Frustrating spins 1/2 on a 7-site fragment of the face-centred cubic lattice

All 7 sites have spin s = 1/2. H = Σ J Sᵢ·Sⱼ over 9 bonds:
J = 3 on 1–5, 2–6, 2–7, 3–6, 4–7
J = 2 on 3–5, 4–5
J = x on 2–3, 2–4
As x rises from 0, bound the first point x* at which the ground state's total spin changes.

Bounds are rounded outwards (lower ones down, upper ones up), and the intercepts and slopes of the states' lines are rounded up.

Write H = A + xB. For x ≤ 0, Lieb–Mattis applies to the sublattices {1,2,3,4} and {5,6,7}, of spins 4×1/2 = 2 and 3×1/2 = 3/2, so S = 1/2. Let E be the lowest energy with S = 1/2, and F that of the other 3 sectors. Certified diagonalization (<0.1 s) gives, at x = 0:
S | multiplets | energy ≥ | slope ⟨B⟩ ≤
1/2 | 14 | −8.527 | 0.437
3/2 | 14 | −5.771 | 0.343
5/2 | 6 | −0.986 | 0.474
7/2 | 1 | 4.749 | 0.501

Split B into solvable pieces, with S(…) summing spins:
  S₂·S(3,4) ≥ −(1/2)×(1 + 1) = −1
So B ≥ −1. By Weyl, F ≥ −5.771 − x while E's state at x = 0 gives E ≤ −8.526 + 0.437x, so x* ≥ 2.755/1.437 ≥ 1.91.

E and F are concave, so they lie above their chords and below their states' lines ⟨A⟩ + x⟨B⟩. The spin holds while one of E's lines is under F's chords, and has changed once one of F's lines is under E's chords.
x = 4: E ≥ −8.069 with line −4.417 − 0.912x, and F ≥ −6.894 (S = 3/2) with line −3.329 − 0.89x.
  [0, 4] is safe: at worst, where two of E's lines meet at 4.109/1.349, −7.194 < −6.627.

So S = 1/2 for every x up to 4, and x* is larger, if it exists. Classical spins start to cant near 1.50. Further diagonalization finds a ground state with S = 1/2 at x = 6, 10 and 20.